A sum of squares for free fermions on a graph of six sites and nine bonds

The c are fermion operators, and n = c†c. There are N particles. Enclose the lowest eigenvalue E₀ of
  (a) H = −(3c†₁c₂ + 3c†₁c₃ + 3c†₁c₄ + 2c†₂c₄ + c†₂c₅ + 2c†₃c₄ + c†₃c₅ + c†₄c₅ + c†₅c₆ + h.c.); N = 2
  (b) H = −4n₁ − 3n₄ − 4n₆ − (c†₁c₂ + c†₁c₃ + c†₁c₄ + c†₂c₄ + c†₂c₅ + c†₃c₄ + c†₃c₅ + 3c†₄c₅ + 3c†₅c₆ + h.c.); N = 2

Bounds are rounded outwards (lower ones down, upper ones up). Unless stated otherwise, percentages come from the rounded numbers as printed.

(a) The aim is to write the energy as a constant plus squares A†A, whose means cannot be negative. H is unchanged by complex conjugation and the site permutation (2 3). Average the ground state over the group that these generate, and write ≃ between operators that then have equal means. Then H ≃ −12c†₁c₂ − 6c†₁c₄ − 8c†₂c₄ − 4c†₂c₅ − 2c†₄c₅ − 2c†₅c₆. Take
  A₁ = 9c₁ − 5c₂ − 5c₃ − 4c₄ + 3c₅
    A₁†A₁ = 81n₁ + 25n₂ + 25n₃ + 16n₄ + 9n₅ − (45c†₁c₂ + 45c†₁c₃ + 36c†₁c₄ − 27c†₁c₅ − 25c†₂c₃ − 20c†₂c₄ + 15c†₂c₅ − 20c†₃c₄ + 15c†₃c₅ + 12c†₄c₅ + h.c.) ≃ 81n₁ + 50n₂ + 16n₄ + 9n₅ − 180c†₁c₂ − 72c†₁c₄ + 54c†₁c₅ + 50c†₂c₃ + 80c†₂c₄ − 60c†₂c₅ − 24c†₄c₅
  A₂ = c₅ − c₆
    A₂†A₂ = n₅ + n₆ − (c†₅c₆ + h.c.) ≃ n₅ + n₆ − 2c†₅c₆
  A₃ = 3c₂ + 4c₃ − 5c₄
    A₃†A₃ = 9n₂ + 16n₃ + 25n₄ + (12c†₂c₃ − 15c†₂c₄ − 20c†₃c₄ + h.c.) ≃ 25n₂ + 25n₄ + 24c†₂c₃ − 70c†₂c₄
  A₄ = 9c†₁ + 7c†₂ + 7c†₃ + 8c†₄ + 3c†₅
    A₄†A₄ = 252 − 81n₁ − 49n₂ − 49n₃ − 64n₄ − 9n₅ − (63c†₁c₂ + 63c†₁c₃ + 72c†₁c₄ + 27c†₁c₅ + 49c†₂c₃ + 56c†₂c₄ + 21c†₂c₅ + 56c†₃c₄ + 21c†₃c₅ + 24c†₄c₅ + h.c.) ≃ 252 − 81n₁ − 98n₂ − 64n₄ − 9n₅ − 252c†₁c₂ − 144c†₁c₄ − 54c†₁c₅ − 98c†₂c₃ − 224c†₂c₄ − 84c†₂c₅ − 48c†₄c₅
  A₅ = c†₅ + c†₆
    A₅†A₅ = 2 − n₅ − n₆ − (c†₅c₆ + h.c.) ≃ 2 − n₅ − n₆ − 2c†₅c₆
  (Σn − 2) ≃ −2 + n₁ + 2n₂ + n₄ + n₅ + n₆, whose mean is 0
Let W = A₁†A₁ + 19A₂†A₂ + 2A₃†A₃ + A₄†A₄ + 17A₅†A₅ − 2(Σn − 2), and compare it with the energy term by term:
operator | coefficient in W | in 36H
c†₁c₂ | −180 − 252 = −432 | −432
c†₁c₄ | −72 − 144 = −216 | −216
c†₂c₄ | 80 + 2·(−70) − 224 = −284 | −288
c†₂c₅ | −60 − 84 = −144 | −144
c†₄c₅ | −24 − 48 = −72 | −72
c†₅c₆ | 19·(−2) + 17·(−2) = −72 | −72
n₁ | 81 − 81 − 2 = −2 | 0
c†₁c₅ | 54 − 54 = 0 | 0
n₂ | 50 + 2·25 − 98 − 2·2 = −2 | 0
c†₂c₃ | 50 + 2·24 − 98 = 0 | 0
n₄ | 16 + 2·25 − 64 − 2 = 0 | 0
n₅ | 9 + 19 − 9 + 17·(−1) − 2 = 0 | 0
n₆ | 19 + 17·(−1) − 2 = 0 | 0
1 | 252 + 17·2 − 2·(−2) = 290 | 0
So 36H ≃ W − 290 + 2n₁ + 2n₂ − 4c†₂c₄. As ⟨W⟩ ≥ 0 and products of n's have means in [0, 1] and the other terms in [−½, ½], E₀ ≥ (−290 − 2)/36 = −73/9 ≥ −8.1112.

For an upper bound, take the state (unnormalized; a ket lists its sites' occupations, and its own creation operators stand in the order of those sites):
  |110000⟩ + |101000⟩ + |100100⟩ + 6|100010⟩ + 6|100001⟩ + 4|010010⟩ + 4|010001⟩ + 4|001010⟩ + 4|001001⟩ + 5|000110⟩ + 5|000101⟩ + 2|000011⟩ on sites 1, 2, 3, 4, 5 and 6, with ⟨c†₁c₂⟩ = ⟨c†₁c₃⟩ = 48/193, ⟨c†₁c₄⟩ = 60/193, ⟨c†₂c₄⟩ = ⟨c†₃c₄⟩ = 41/193, ⟨c†₂c₅⟩ = ⟨c†₃c₅⟩ = 14/193, ⟨c†₄c₅⟩ = 16/193, ⟨c†₅c₆⟩ = 93/193
This gives −12·(48/193) − 6·(60/193) − 8·(41/193) − 4·(14/193) − 2·(16/193) − 2·(93/193) = −1538/193 from the hopping. So ⟨H⟩ = −1538/193 ≤ −7.9689.

Hence −8.1112 ≤ E₀ ≤ −7.9689, a gap of 1.8% of the energy that the trial state gains by hopping (7.969). Numerically (uncertified) E₀ ≈ −7.9846, so the lower bound has 89% of the slack. Of the unrounded lower bound's slack in the ground state, in shares rounded to add up, the squares in turn hold 9%, 13%, 6%, 7%, 16%, and the leftover terms 49%.

(b) Average as before. Then H ≃ −4n₁ − 3n₄ − 4n₆ − 4c†₁c₂ − 2c†₁c₄ − 4c†₂c₄ − 4c†₂c₅ − 6c†₄c₅ − 6c†₅c₆. Take
  A₁ = 3c₁ − 8c₂ − c₄ + 2c₅
    A₁†A₁ = 9n₁ + 64n₂ + n₄ + 4n₅ − (24c†₁c₂ + 3c†₁c₄ − 6c†₁c₅ − 8c†₂c₄ + 16c†₂c₅ + 2c†₄c₅ + h.c.) ≃ 9n₁ + 64n₂ + n₄ + 4n₅ − 48c†₁c₂ − 6c†₁c₄ + 12c†₁c₅ + 16c†₂c₄ − 32c†₂c₅ − 4c†₄c₅
  A₂ = 7c₃ − 4c₄ − c₅ + c₆
    A₂†A₂ = 49n₃ + 16n₄ + n₅ + n₆ − (28c†₃c₄ + 7c†₃c₅ − 7c†₃c₆ − 4c†₄c₅ + 4c†₄c₆ + c†₅c₆ + h.c.) ≃ 49n₂ + 16n₄ + n₅ + n₆ − 56c†₂c₄ − 14c†₂c₅ + 14c†₂c₆ + 8c†₄c₅ − 8c†₄c₆ − 2c†₅c₆
  A₃ = c₄ − 2c₅ + c₆
    A₃†A₃ = n₄ + 4n₅ + n₆ − (2c†₄c₅ − c†₄c₆ + 2c†₅c₆ + h.c.) ≃ n₄ + 4n₅ + n₆ − 4c†₄c₅ + 2c†₄c₆ − 4c†₅c₆
  A₄ = c†₂ + c†₃ + 4c†₄ + 4c†₅ + 6c†₆
    A₄†A₄ = 70 − n₂ − n₃ − 16n₄ − 16n₅ − 36n₆ − (c†₂c₃ + 4c†₂c₄ + 4c†₂c₅ + 6c†₂c₆ + 4c†₃c₄ + 4c†₃c₅ + 6c†₃c₆ + 16c†₄c₅ + 24c†₄c₆ + 24c†₅c₆ + h.c.) ≃ 70 − 2n₂ − 16n₄ − 16n₅ − 36n₆ − 2c†₂c₃ − 16c†₂c₄ − 16c†₂c₅ − 24c†₂c₆ − 32c†₄c₅ − 48c†₄c₆ − 48c†₅c₆
  A₅ = 6c†₁ + 2c†₂ + c†₃ + 6c†₄ + 3c†₅
    A₅†A₅ = 86 − 36n₁ − 4n₂ − n₃ − 36n₄ − 9n₅ − (12c†₁c₂ + 6c†₁c₃ + 36c†₁c₄ + 18c†₁c₅ + 2c†₂c₃ + 12c†₂c₄ + 6c†₂c₅ + 6c†₃c₄ + 3c†₃c₅ + 18c†₄c₅ + h.c.) ≃ 86 − 36n₁ − 5n₂ − 36n₄ − 9n₅ − 36c†₁c₂ − 72c†₁c₄ − 36c†₁c₅ − 4c†₂c₃ − 36c†₂c₄ − 18c†₂c₅ − 36c†₄c₅
  (Σn − 2) ≃ −2 + n₁ + 2n₂ + n₄ + n₅ + n₆, whose mean is 0
Let W = 6A₁†A₁ + 6A₂†A₂ + 96A₃†A₃ + 3A₄†A₄ + 2A₅†A₅ − 348(Σn − 2):
operator | in W | in 90H
c†₁c₂ | 6·(−48) + 2·(−36) = −360 | −360
c†₁c₄ | 6·(−6) + 2·(−72) = −180 | −180
c†₂c₄ | 6·16 + 6·(−56) + 3·(−16) + 2·(−36) = −360 | −360
c†₂c₅ | 6·(−32) + 6·(−14) + 3·(−16) + 2·(−18) = −360 | −360
c†₄c₅ | 6·(−4) + 6·8 + 96·(−4) + 3·(−32) + 2·(−36) = −528 | −540
c†₅c₆ | 6·(−2) + 96·(−4) + 3·(−48) = −540 | −540
n₁ | 6·9 + 2·(−36) − 348 = −366 | −360
n₄ | 6 + 6·16 + 96 + 3·(−16) + 2·(−36) − 348 = −270 | −270
n₆ | 6 + 96 + 3·(−36) − 348 = −354 | −360
c†₁c₅ | 6·12 + 2·(−36) = 0 | 0
n₂ | 6·64 + 6·49 + 3·(−2) + 2·(−5) − 348·2 = −34 | 0
n₅ | 6·4 + 6 + 96·4 + 3·(−16) + 2·(−9) − 348 = 0 | 0
c†₂c₆ | 6·14 + 3·(−24) = 12 | 0
c†₄c₆ | 6·(−8) + 96·2 + 3·(−48) = 0 | 0
c†₂c₃ | 3·(−2) + 2·(−4) = −14 | 0
1 | 3·70 + 2·86 − 348·(−2) = 1078 | 0
So 90H ≃ W − 1078 + 6n₁ + 34n₂ − 6n₆ + 14c†₂c₃ − 12c†₂c₆ − 12c†₄c₅. Thus E₀ ≥ (−1078 − 6 − 7 − 6 − 6)/90 = −1103/90 ≥ −12.2556.

For an upper bound, take the state:
  |110000⟩ + |101000⟩ + 3|100100⟩ + 4|100010⟩ + 5|100001⟩ + |010010⟩ + 2|010001⟩ + |001010⟩ + 2|001001⟩ + 2|000110⟩ + 4|000101⟩ + 2|000011⟩ on sites 1, 2, 3, 4, 5 and 6, with ⟨c†₁c₂⟩ = ⟨c†₁c₃⟩ = 7/43, ⟨c†₁c₄⟩ = 14/43, ⟨c†₂c₄⟩ = ⟨c†₃c₄⟩ = 13/86, ⟨c†₂c₅⟩ = ⟨c†₃c₅⟩ = 4/43, ⟨c†₄c₅⟩ = 10/43, ⟨c†₅c₆⟩ = 16/43, ⟨n₁⟩ = 26/43, ⟨n₄⟩ = 29/86, ⟨n₆⟩ = 53/86
This gives −4·(7/43) − 2·(14/43) − 4·(13/86) − 4·(4/43) − 6·(10/43) − 6·(16/43) = −254/43 from the hopping and −4·(26/43) − 3·(29/86) − 4·(53/86) = −507/86 from the site terms. So ⟨H⟩ = −1015/86 ≤ −11.8023.

Hence −12.2556 ≤ E₀ ≤ −11.8023, a gap of 7.7% of the energy that the trial state gains by hopping (5.907). Numerically E₀ ≈ −11.8514, so the lower bound has 89% of the slack. The squares hold 1%, 14%, 1%, 5%, 12%, and the leftover terms 67%.